Glauber dynamics of the Ising antiferromagnet in a field on the dice lattice

Every site of the dice lattice (each hub site has 6 neighbours; each rim site has 3 neighbours) has a spin + or −. A configuration's weight has a factor 3/5 per bond with equal spins and 3 per +. At rate 1 each site is redrawn given the rest. Bound the generator's least nonzero decay rate Δ, for all large periodic systems whose sides are multiples of 6 cells.

All bounds and ranges are rounded outwards (lower limits down, upper ones up). The percentage width comes from the printed bounds.

Dobrushin's bound. A one-site difference between two coupled copies heals at rate 1. It spreads to a neighbour no faster than its influence, the total variation by which it changes that neighbour's law. So Δ ≥ 1 − Σ influence. Throughout, outside neighbours are treated as independent, even if shared or adjacent, which only adds cases. A site's law, as one neighbour (the partner) changes, with one row for each value of its odds:
other neighbours | odds +:− without the partner | P(+) if the partner is +, − | influence (decimals rounded up)
hub site:
+++++ | 729:3125 | 2187/17812, 243/868 | 0.1572
++++− | 81:125 | 243/868, 27/52 | 675/2821
+++−− | 9:5 | 27/52, 3/4 | 3/13
++−−− | 5:1 | 3/4, 25/28 | 1/7
+−−−− | 125:9 | 25/28, 625/652 | 75/1141
−−−−− | 3125:81 | 625/652, 15625/15868 | 0.0261
rim site:
++ | 27:25 | 81/206, 9/14 | 180/721
+− | 3:1 | 9/14, 5/6 | 4/21
−− | 25:3 | 5/6, 125/134 | 20/201
With the largest influences rounded up, weighting hub and rim sites 3:2 multiplies each term by the neighbour's weight over the site's, and 1 − max(4·180/721, (9/2)·0.2393) is about −0.077, so it fails.

Pairs. Minus the generator is a sum H of projectors hₓ = 1 − (conditional average over site x), which commute unless adjacent, so H² ≥ H + Σ{h,h′} over bonds. Also {h,h′} ≥ −c(th + h′/t) for any t > 0, with c the two sites' maximal correlation given the rest. The largest distinct values:
their odds without each other | joint weights | c²
729:3125, 27:25 | [[19683,30375], [140625,78125]] | 0.03924
81:125, 27:25 | [[2187,3375], [5625,3125]] | 0.05974
81:125, 3:1 | [[243,135], [625,125]] | 54000²/(378·750·868·260) = 0.04558
9:5, 27:25 | [[243,375], [225,125]] | 54000²/(618·350·468·500) = 0.05761
9:5, 3:1 | [[27,15], [25,5]] | 240²/(42·30·52·20) = 4/91
5:1, 27:25 | [[81,125], [27,15]] | 2160²/(206·42·108·140) = 0.03566
So c ≤ 0.2445. Then weighting hub and rim sites 7:5 multiplies each term by the neighbour's weight over the site's, and 1 − max((30/7)·0.2445, (21/5)·0.2445) is about −0.048, so it fails.

The coefficient of h may depend on the other sites, which h leaves alone. An exact check shows {h,h′} + ah + a′h′ ≥ 0 with these a, listed by the site's odds without its partner, for partner +, −:
hub site: 729:3125 → 0.149, 0.067; 81:125 → 0.165, 0.164; 9:5 → 0.141, 0.214; 5:1 → 0.083, 0.205; 125:9 → 0.036, 0.176; 3125:81 → 0.01, 0.149
rim site: 27:25 → 0.297, 0.411; 3:1 → 0.24, 0.377; 25:3 → 0.136, 0.297
Over its bonds, a site's a add up, for example, to 6·0.149 = 0.894 amid ++++++ (hub); 0.067 + 5·0.165 = 0.892 amid +++++− (hub); 2·0.164 + 4·0.141 = 0.892 amid ++++−− (hub); 3·0.214 + 3·0.083 = 0.891 amid +++−−− (hub); 3·0.297 = 0.891 amid +++ (rim); 0.411 + 2·0.24 = 0.891 amid ++− (rim); 2·0.377 + 0.136 = 0.89 amid +−− (rim). The largest possible sum is 0.894, so Δ ≥ 0.106.

Clusters. A semidefinite program shares the products in H² among the bonds and the connected sets of k sites, so that each set's Σb{h,h′} + Σah is ≥ 0 for every boundary. Then Δ ≥ 1 − Σa, summed over the sets that contain a site.
k | shapes | boundary cases | Δ ≥ (each a constant) | Δ ≥ (each a depends on the neighbours) | unknowns in the latter | seconds
2 | 1 | 18 | fails (≈ −0.037) | 0.111 | 18 | 0.03
3 | 2 | 90 | 0.0296 | 0.137 | 61 | 0.2
4 | 4 | 339 | 0.0924 | 0.160 | 136 | 4
Without the positive products of non-neighbours, k = 4 gives 0.136.

Upper bound. Δ ≤ ⟨H²⟩/⟨H⟩ for any test function. Take Σεₓuₓ, with u = 1, −1 on +, − and ε alternating in sign, of size 3:2 on hub and rim sites. With dₓ = hₓuₓ, the ratio is 1 + 2Σ_bonds Re(ε*ε′)⟨dd′⟩/Σ_sites |ε|²⟨d²⟩. Each average lies between its extremes over all boundary conditions of a surrounding patch:
patch | ⟨d²⟩ hub | ⟨d²⟩ rim | ⟨dd′⟩ | Δ ≤
9 sites (0.05 s) | 0.597 to 0.773 | 0.431 to 0.926 | 0.081 to 0.188 | 0.595
14 sites (0.1 s) | 0.623 to 0.746 | 0.463 to 0.856 | 0.089 to 0.178 | 0.528
20 sites (2 s) | 0.668 to 0.735 | 0.506 to 0.788 | 0.098 to 0.147 | 0.454
Per cell, the last is 1 + (−72·0.098)/(9·0.735 + 8·0.788). So 0.160 ≤ Δ ≤ 0.454, a width of 65% of the upper bound.